Concavity in a coupling for Rydberg atoms with blockade on a graph of six sites and eight bonds

The bonds ⟨ij⟩ are 1–2, 1–3, 2–3, 2–4, 3–4, 3–5, 3–6, 5–6. Each atom is 0 or 1 (excited, at energy δ), and bonded atoms are never both excited. Each allowed flip has amplitude −g. Bound the lowest eigenvalue E(δ) over the whole range given, and at its midpoint the ground-state mean O of dH/dδ, which is the number of excited sites.
  (a) g = 1; −9 ≤ δ ≤ −3
  (b) g = 1; 0 ≤ δ ≤ 2
  (c) g = 3; −1 ≤ δ ≤ 3

Bounds are rounded outwards (lower ones down, upper ones up). Percentages come from the rounded numbers as printed.

(a) No off-diagonal element is positive, so by Perron–Frobenius some ground state is nonnegative and has every symmetry. Up to the site permutations (1 4) and (5 6), the amplitudes (with their weights) are ψ₁ on 000000 (1), ψ₂ on 100000 (2), ψ₃ on 010000 (1), ψ₄ on 001000 (1), ψ₅ on 000010 (2), ψ₆ on 100100 (1), ψ₇ on 100010 (4), ψ₈ on 010010 (2), ψ₉ on 100110 (2). The weight w counts the configurations that share an amplitude. H is symmetric for the squared norm Σ wψ², and ⟨H⟩ = Σ wψ(Hψ)/Σ wψ². On the amplitudes, H acts as
  (Hψ)₁ = −2ψ₂ − ψ₃ − ψ₄ − 2ψ₅
  (Hψ)₂ = −ψ₁ + δψ₂ − ψ₆ − 2ψ₇
  (Hψ)₃ = −ψ₁ + δψ₃ − 2ψ₈
  (Hψ)₄ = −ψ₁ + δψ₄
  (Hψ)₅ = −ψ₁ + δψ₅ − 2ψ₇ − ψ₈
  (Hψ)₆ = −2ψ₂ + 2δψ₆ − 2ψ₉
  (Hψ)₇ = −ψ₂ − ψ₅ + 2δψ₇ − ψ₉
  (Hψ)₈ = −ψ₃ − ψ₅ + 2δψ₈
  (Hψ)₉ = −ψ₆ − 2ψ₇ + 3δψ₉

For any positive ψ, the lowest level is a weighted average of the entry-by-entry ratios Hψ/ψ, as the overlap of ψ with that nonnegative ground state shows. So the least ratio is a lower bound (Barta). Barta's bound at the two ends:
  at δ = −9, ψ = (1, 2, 1, 1, 1, 12, 6, 1, 53) gives Hψ = (−8, −43, −12, −10, −23, −326, −164, −20, −1455) and E ≥ −1455/53 ≥ −27.46
  at δ = −3, ψ = (4, 11, 2, 1, 6, 33, 18, 2, 58) gives Hψ = (−37, −106, −14, −7, −60, −336, −183, −20, −591) and E ≥ −591/58 ≥ −10.19
A minimum of linear functions is concave, so in between E lies above the chord through these bounds: E ≥ −1.558 + 2.878δ, with its left end kept and its slope rounded down.

The trial state (0, 1, 0, 0, 0, 4, 2, 0, 13) gives
  E ≤ [−16 − 112 − 112 − 208 + (2 + 32 + 32 + 1014)δ]/(2 + 16 + 16 + 338) = (−448 + 1080δ)/372,
so −18.826 ≤ E(−6) ≤ −18.62. The midpoint's ground state is a trial state at both ends, so E(midpoint ± s) ≤ E(midpoint) ± sO. Thus (−10.19 + 18.62)/3 ≤ O ≤ (−18.62 + 27.46)/3, or 2.810 ≤ O ≤ 2.947. Numerically (uncertified) E(−6) ≈ −18.641 and O ≈ 2.901, so the range is 4.7% of |O|.

(b) Now
  (Hψ)₁ = −2ψ₂ − ψ₃ − ψ₄ − 2ψ₅
  (Hψ)₂ = −ψ₁ + δψ₂ − ψ₆ − 2ψ₇
  (Hψ)₃ = −ψ₁ + δψ₃ − 2ψ₈
  (Hψ)₄ = −ψ₁ + δψ₄
  (Hψ)₅ = −ψ₁ + δψ₅ − 2ψ₇ − ψ₈
  (Hψ)₆ = −2ψ₂ + 2δψ₆ − 2ψ₉
  (Hψ)₇ = −ψ₂ − ψ₅ + 2δψ₇ − ψ₉
  (Hψ)₈ = −ψ₃ − ψ₅ + 2δψ₈
  (Hψ)₉ = −ψ₆ − 2ψ₇ + 3δψ₉

Barta's bound at the two ends:
  at δ = 0, ψ = (47, 36, 22, 13, 31, 33, 25, 15, 23) gives Hψ = (−169, −130, −77, −47, −112, −118, −90, −53, −83) and E ≥ −47/13 ≥ −3.62
  at δ = 2, ψ = (28, 10, 9, 7, 10, 4, 4, 4, 2) gives Hψ = (−56, −20, −18, −14, −20, −8, −6, −3, 0) and E ≥ −2
The chord gives E ≥ −3.62 + 0.81δ.

The trial state (15, 7, 6, 4, 7, 4, 4, 3, 2) gives
  E ≤ [−570 − 378 − 126 − 60 − 364 − 72 − 256 − 78 − 48 + (98 + 36 + 16 + 98 + 32 + 128 + 36 + 24)δ]/(225 + 98 + 36 + 16 + 98 + 16 + 64 + 18 + 8) = (−1952 + 468δ)/579,
so −2.810 ≤ E(1) ≤ −2.56. The ends then give (−2 + 2.56) ≤ O ≤ (−2.56 + 3.62), or 0.560 ≤ O ≤ 1.060. Numerically E(1) ≈ −2.573 and O ≈ 0.781, so the range is 64% of |O|.

(c) Now
  (Hψ)₁ = −6ψ₂ − 3ψ₃ − 3ψ₄ − 6ψ₅
  (Hψ)₂ = −3ψ₁ + δψ₂ − 3ψ₆ − 6ψ₇
  (Hψ)₃ = −3ψ₁ + δψ₃ − 6ψ₈
  (Hψ)₄ = −3ψ₁ + δψ₄
  (Hψ)₅ = −3ψ₁ + δψ₅ − 6ψ₇ − 3ψ₈
  (Hψ)₆ = −6ψ₂ + 2δψ₆ − 6ψ₉
  (Hψ)₇ = −3ψ₂ − 3ψ₅ + 2δψ₇ − 3ψ₉
  (Hψ)₈ = −3ψ₃ − 3ψ₅ + 2δψ₈
  (Hψ)₉ = −3ψ₆ − 6ψ₇ + 3δψ₉

Barta's bound at the two ends:
  at δ = −1, ψ = (56, 52, 26, 15, 42, 57, 41, 20, 45) gives Hψ = (−687, −637, −314, −183, −516, −696, −499, −244, −552) and E ≥ −86/7 ≥ −12.29
  at δ = 3, ψ = (57, 28, 22, 16, 27, 16, 14, 11, 8) gives Hψ = (−444, −219, −171, −123, −207, −120, −105, −81, −60) and E ≥ −219/28 ≥ −7.83
The chord gives E ≥ −11.175 + 1.115δ.

The trial state (12, 8, 5, 3, 7, 6, 5, 3, 4) gives
  E ≤ [−1368 − 1344 − 270 − 108 − 1050 − 432 − 1140 − 216 − 384 + (128 + 25 + 9 + 98 + 72 + 200 + 36 + 96)δ]/(144 + 128 + 25 + 9 + 98 + 36 + 100 + 18 + 32) = (−6312 + 664δ)/590,
so −10.060 ≤ E(1) ≤ −9.57. The ends then give (−7.83 + 9.57)/2 ≤ O ≤ (−9.57 + 12.29)/2, or 0.870 ≤ O ≤ 1.360. Numerically E(1) ≈ −9.581 and O ≈ 1.103, so the range is 44% of |O|.